Ground-state bootstrap of a Hénon–Heiles potential with quartic confinement

On the whole of ℝ², with ħ = 1, H = ½(p_x² + p_y²) + V and
  V = 0.5(x² + y²) + (x²y − y³/3) + 0.1(x² + y²)².
Bound the ground energy E₀ on both sides.

Bounds, including derived ones, are rounded outwards (lower ones down, upper ones up). Widths, growth factors and percentages come from the printed numbers, and keep two significant digits.

Expanded, V = 0.1x⁴ + 0.2x²y² + 0.1y⁴ + x²y − (1/3)y³ + 0.5x² + 0.5y². The ground state is invariant under x → −x. The partial derivatives of V are
  V_x = 0.4x³ + 0.4xy² + 2xy + x
  V_y = 0.4x²y + 0.4y³ + x² − y² + y
Stationarity, ⟨[H, O]⟩ = 0, gives
  O = xp_x: ⟨p_x²⟩ = 0.4⟨x⁴⟩ + 0.4⟨x²y²⟩ + 2⟨x²y⟩ + ⟨x²⟩
  O = yp_y: ⟨p_y²⟩ = 0.4⟨x²y²⟩ + 0.4⟨y⁴⟩ + ⟨x²y⟩ − ⟨y³⟩ + ⟨y²⟩
  O = p_y: 0.4⟨x²y⟩ + 0.4⟨y³⟩ + ⟨x²⟩ − ⟨y²⟩ + ⟨y⟩ = 0
So E₀ = ⟨ε⟩, with ε = 0.3x⁴ + 0.6x²y² + 0.3y⁴ + 2.5x²y − (5/6)y³ + x² + y².

Every state has ⟨O†O⟩ ≥ 0, and the ground state also has ⟨O†[H, O]⟩ ≥ 0, as O cannot lower its energy. For O = ∂_x + W, with a polynomial W, these are ⟨P⟩ ≥ 0 and ⟨N⟩ ≥ 0, where
  P = xV_x + W² − W_x, N = ½V_xx − 2WV_x + 0.5|∇W|², and likewise in the other variables.

From below:
  O = ∂_x + 1.1x + 0.6xy: P₁ = 0.4x⁴ + 0.76x²y² + 3.32x²y + 2.21x² − 0.6y − 1.1
  O = ∂_y + 1.1y + 0.3x² − 0.3y²: P₂ = 0.09x⁴ + 0.22x²y² + 0.49y⁴ + 1.66x²y − 1.66y³ + 2.21y² + 0.6y − 1.1
  ε − 0.5P₁ − 0.5P₂ = 0.055x⁴ + 0.11x²y² + 0.055y⁴ + 0.01x²y − (1/300)y³ − 0.105x² − 0.105y² + 1.1
This equals 1.044 + Σ vᵀGv, where the positive pivots of G's Gaussian elimination show that it is a sum of squares:
  v = (y², x², y, 1), G = [0.055, 0.05105, −1/600, −0.054; 0.05105, 0.055, 0.0017, −0.0535; −1/600, 0.0017, 0.003, 0; −0.054, −0.0535, 0, 0.056], pivots ≈ 0.055, 0.0076, 0.0016, 0.0015
  v = (xy, x), G = [0.0079, 0.0033; 0.0033, 0.002], pivots ≈ 0.0079, 6.2×10⁻⁴
Hence E₀ ≥ 1.044.

From above:
  O = ∂_x + 2x: N₃ = −1.6x⁴ − 1.6x²y² − 8x²y − 3.4x² + 0.2y² + y + 2.5
  O = ∂_y + 2y: N₄ = −1.6x²y² − 1.6y⁴ − 4x²y + 4y³ + 0.2x² − 3.4y² − y + 2.5
  −ε − 0.24N₃ − 0.24N₄ = 0.084x⁴ + 0.168x²y² + 0.084y⁴ + 0.38x²y − (19/150)y³ − 0.232x² − 0.232y² − 1.2
This equals −1.84 + Σ vᵀGv:
  v = (y², x², y, 1), G = [0.084, 0.016, −19/300, −0.176; 0.016, 0.084, 0.063, −0.1755; −19/300, 0.063, 0.12, 0; −0.176, −0.1755, 0, 0.64], pivots ≈ 0.084, 0.081, 0.0026, 0.022
  v = (xy, x), G = [0.136, 0.127; 0.127, 0.119], pivots ≈ 0.14, 4.0×10⁻⁴
Hence E₀ ≤ 1.84.

Give weight 1 to x and y and weight 2 to each momentum. Both conditions, for all O up to a total weight, and stationarity, for products of two such O, form a semidefinite program in the moments. Its least and greatest ⟨H⟩ bound E₀, and its duals are checked exactly. The width between the bounds is relative to the zero-point energy, E₀ − min V ≈ 1.11.

constraints | free moments | lower | upper | width | seconds
⟨V⟩ with position moments only | 8 | −0.0001 | none | — | 0.01
weight 2, without ⟨O†[H, O]⟩ ≥ 0 | 7 | 1.049 | none | — | 0.02
weight 2 (8 operators) | 9 | 1.049 | 1.723 | 0.61 | 0.03
weight 3 (16 operators) | 19 | 1.1030 | 1.128 | 0.023 | 0.06
weight 4 (30 operators) | 29 | 1.107240 | 1.10769 | 4.1×10⁻⁴ | 0.1
weight 5 (50 operators) | 47 | 1.10727012 | 1.10727031 | 1.7×10⁻⁷ | 0.8

Trial states give E₀ ≤ 1.142 (Hartree product) and E₀ ≤ 1.10727016 (44 oscillator states a variable). The bootstrap's upper bound passes the first at weight 3.

With constraints left out at weight 4, each bound's distance from the opposite end of the best interval, [1.10727012, 1.10727016], grows by the factor in brackets:

restriction | lower | upper
no product of two momenta | 1.107193 (×2.6) | 1.10805 (×1.9)
⟨O†O⟩ only without momenta | 0.998 (×3600) | 1.164 (×140)
⟨O†[H, O]⟩ ≥ 0 only to weight 3, stationarity kept | 1.1053 (×65) | 1.1131 (×14)
⟨O†O⟩ only to weight 3 | 1.10665 (×21) | 1.1105 (×7.7)
no O of weight 4 acts on y | 1.1056 (×55) | 1.1118 (×11)

The same constraints bound other means. The further columns are uncertified.

mean of | certified at weight 4 | a loose optimum at weight 2, without ⟨O†[H, O]⟩ ≥ 0 | Hartree product state
y | [−0.0006, 0.0006] | 0 within 10⁻⁴ | −0.0040
x² | [0.4435, 0.4449] | 0.49 | 0.39
y² | [0.4436, 0.4448] | 0.49 | 0.41
x²y² | [0.1995, 0.2009] | 0.12 | 0.16
x⁴ | [0.5989, 0.6022] | 0.36 | 0.45
p_x² | [0.60717, 0.60809] | 0.55 | 0.64

The covariance of x² and y² is in [0.0016, 0.0042], so they are correlated. The variance of y is at least 0.443, so the dipole sum rule makes its polarizability at least 4 × 0.443² ≥ 0.784. A Gaussian with variances 0.39 and 0.39 gives E₀ ≤ 1.1528, above the best upper bound by 4.1% of the zero-point energy.